Ising model on the compressed body-centred tetragonal lattice, with J₁, J₂, J₃, W and h

The infinite compressed body-centred tetragonal lattice consists of the integer points (x, y, z) with all three coordinates even or all odd, with metric R² = 2x² + 2y² + z². Each site has a spin σ = ±1, and H = Σ J σᵢσⱼ + Σ W σᵢσⱼσₖ − Σ h σᵢ, counting each pair once, with couplings labelled by symmetry class. W acts on every image of the triangle (0,0,0), (2,0,0), (1,1,1) (8 per site).

class | R² | example | pairs per site
1 | 4 | (0,0,0) to (0,0,2) | 1
2 | 5 | (0,0,0) to (1,1,1) | 4
3 | 8 | (0,0,0) to (2,0,0) | 2

Bound the ground-state energy per site, E₀, for (J₁, J₂, J₃, W, h) = (−6, 1, −5, 3, 38), (4, 1, 1, 1, 3) and (5, 4, 1, 2, 1).

With spatial averages M = ⟨σ⟩, C = ⟨σᵢσⱼ⟩ and T = ⟨σᵢσⱼσₖ⟩, the energy per site is E = J₁C₁ + 4J₂C₂ + 2J₃C₃ + 8WT − hM. An inequality that holds in every state of a small cluster can be averaged over all the cluster's symmetry images. That makes it a linear constraint on these moments in any configuration, periodic or not. Below, a, b, c, … are the values on a cluster's sites, in order, and brackets give the classes of their pairs. Each step adds a constraint that the last optimum violates, and minimizes E again. The steps were picked from a wider search, with the final certificate known.

For (−6, 1, −5, 3, 38), E = −38M − 6C₁ + 4C₂ − 10C₃ + 24T. Term by term, E ≥ −82 at the moments (M, C₁, C₂, C₃, T) = (1, 1, −1, 1, −1).
On the pair a (0,0,0), b (1,1,1) [in class 2], L₁ = ⟨(1−a)(1−b)⟩ = 1 − 2M + C₂ ≥ 0. It was −2 at the last optimum; now linear programming gives E ≥ −74 at (1, 1, 1, 1, −1).
On the triangle a (0,0,0), b (2,0,0), c (1,1,1) [ab in class 3; abc in T], ⟨(1−a)(1+b)(1−c) + (1+a)(1−b)(1−c)⟩ = 2 − 2M − 2C₃ + 2T, so L₂ = 1 − M − C₃ + T ≥ 0. It was −2; now E ≥ −54 at (1, 1, 1, −1, −1).
On (0,0,0), (2,0,0) [in class 3], L₃ = ⟨(1−a)(1−b)⟩ = 1 − 2M + C₃ ≥ 0. It was −2; now E ≥ −122/3 at (1/3, 1, −1/3, −1/3, −1).
On the tetrahedron a (0,0,0), b (2,0,0), c (1,−1,1), d (1,1,1) [ac, ad, bc, bd in class 2; ab, cd in 3], ⟨(a+b+c+d−1)²⟩ = 5 − 8M + 8C₂ + 4C₃ ≥ 1, as the sum is odd, so L₄ = 1 − 2M + 2C₂ + C₃ ≥ 0. It was −2/3; now E ≥ −118/3 at (1/3, 1, 0, −1/3, −1).
On (0,0,0), (2,0,0), (1,1,1) [ac, bc in 2; ab in 3; abc in T], L₅ = ⟨(1−a)(1−b)(1+c)⟩ = 1 − M − 2C₂ + C₃ + T ≥ 0. It was −2/3; now E ≥ −37 at (1/2, 1, 0, 0, −1/2).
The certificate is E + 37 = (3/2)L₁ + (79/4)L₂ + (11/2)L₄ + (17/4)L₅ + 6(1 − C₁), in which no term is negative. From above, a search of periodic cells suggests σ = −1 only at (0,0,0), with periods (0,0,2), (2,2,0), (2,−2,0) (4-site cell). Per cell 0 of 4, 8 of 16 and 4 of 8 pairs are antiparallel, which matches the optimum, so E₀ = −37.
Relative to the ordering energy (a uniformly random configuration’s energy minus this one’s), 37, the gap went 122%, 100%, 46%, 9.9%, 6.3%, 0, and dropping one constraint reopens it to 68% (L₂), 9.9% (L₄) or 6.3% (L₅). Dropping just L₁ costs nothing. As M = 1/2 − (3/4)L₁ + (1/8)L₂ + (1/4)L₄ − (1/8)L₅, any configuration within ε of E₀ has 1/2 − (1/2)ε ≤ M ≤ 1/2 + (1/22)ε.

For (4, 1, 1, 1, 3), E = −3M + 4C₁ + 4C₂ + 2C₃ + 8T. With L₁ to L₅, E ≥ −15 at (−1, −1, −1, −1, −1).
On (0,0,0), (2,0,0), (1,1,1) [ac, bc in 2; ab in 3], (a+b+c)² ≥ 1 gives L₆ = 1 + 2C₂ + C₃ ≥ 0. It was −2; now E ≥ −14 at (0, −1, −1/2, 0, −1).
On (0,0,0), (1,1,1), (0,0,2) [ac in 1; ab, bc in 2], (a+b+c)² ≥ 1 gives L₇ = 1 + C₁ + 2C₂ ≥ 0. It was −1; now E ≥ −61/5 at (1/5, −3/5, −1/5, −1/5, −1).
On the tetrahedron a (1,1,−1), b (0,0,0), c (2,0,0), d (1,1,1) [ad in 1; ab, ac, bd, cd in 2; bc in 3], ⟨(a+b+c+d−1)²⟩ = 5 − 8M + 2C₁ + 8C₂ + 2C₃ ≥ 1, so L₈ = 2 − 4M + C₁ + 4C₂ + C₃ ≥ 0. It was −2/5; now E ≥ −85/7 at (1/7, −5/7, −1/7, −1/7, −1).
On the tetrahedron a (1,1,−1), b (0,0,0), c (2,0,0), d (1,1,1), add these lines, whose means follow the arrows:
  ad → C₁
  abc + bcd → 2T
Over 2⁴ states the least sum is −1, so L₉ = 1 + C₁ + 2T ≥ 0. It was −12/7; now E ≥ −6 at (0, −1, 0, −1, 0).
The certificate is E + 6 = (3/2)L₄ + (1/2)L₆ + 4L₉. Take σ = −1 only where x + y + z ≡ 0, 1 mod 4 (4-site cell). Per cell 4 of 4, 8 of 16 and 8 of 8 pairs are antiparallel, which matches the optimum, so E₀ = −6.
Relative to the ordering energy, 6, the gap went 150%, 133%, 103%, 102%, 0, and dropping one constraint reopens it to 17% (L₄), 17% (L₆) or 102% (L₉). For general couplings the multipliers are h/2 on L₄, (4J₃ − h)/2 on L₆, 2J₂ − 2J₃ on L₇, 4W on L₉ and J₁ − 2J₂ + 2J₃ − 4W on (1 + C₁). Varying h alone, the proof holds for 0 ≤ h ≤ 4. Above 4 the structure is beaten by σ = −1 only where x + y + z ≡ 0 mod 4 (4-site cell), with moments (1/2, 0, 0, 0, −1/2).

For (5, 4, 1, 2, 1), E = −M + 5C₁ + 16C₂ + 2C₃ + 16T. With L₁ to L₉, E ≥ −24 at (−1, 1, −1, 1, −1).
On the tetrahedron a (0,0,0), b (2,0,0), c (1,−1,1), d (1,1,1), add:
  a + b + c + d → 4M
  2(ac + ad + bc + bd) → 8C₂
  2(ab + cd) → 4C₃
  3(abc + abd + acd + bcd) → 12T
Over 2⁴ states the least sum is −4, so L₁₀ = 1 + M + 2C₂ + C₃ + 3T ≥ 0. It was −4; now E ≥ −58/5 at (1/5, −1/3, −1/3, 7/15, −1/3).
On the sites of L₉, add:
  −(a + d) → −2M
  2ad → 2C₁
  ab + ac + bd + cd → 4C₂
  abc + bcd → 2T
Over 2⁴ states the least sum is −2, so L₁₁ = 1 − M + C₁ + 2C₂ + T ≥ 0. It was −8/15; now E ≥ −10 at (−1/3, −1/3, −1/3, 1, −1/3).
The certificate is E + 10 = (3/2)L₂ + (3/2)L₇ + (1/2)L₉ + (7/2)L₁₀ + 3L₁₁. Take σ = +1 only where z ≡ 0 mod 3 (3-site cell). Per cell 2 of 3, 8 of 12 and 0 of 6 pairs are antiparallel, which matches the optimum, so E₀ = −10.
Relative to the ordering energy, 10, the gap went 140%, 16%, 0, and dropping one constraint reopens it to 5.0% (L₉), 140% (L₁₀) or 16% (L₁₁). Dropping just L₂ or L₇ costs nothing. The simpler choice of σ = −1 only where x ≡ 0 mod 2 (2-site cell) has moments (0, 1, −1, 1, 0), so the certificate's nonzero term is L₉ = 2, and it lies (1/2)·2 = 1 above the lower bound.

The searches whose results were kept took 0.1 s, with candidate clusters and inequalities already listed.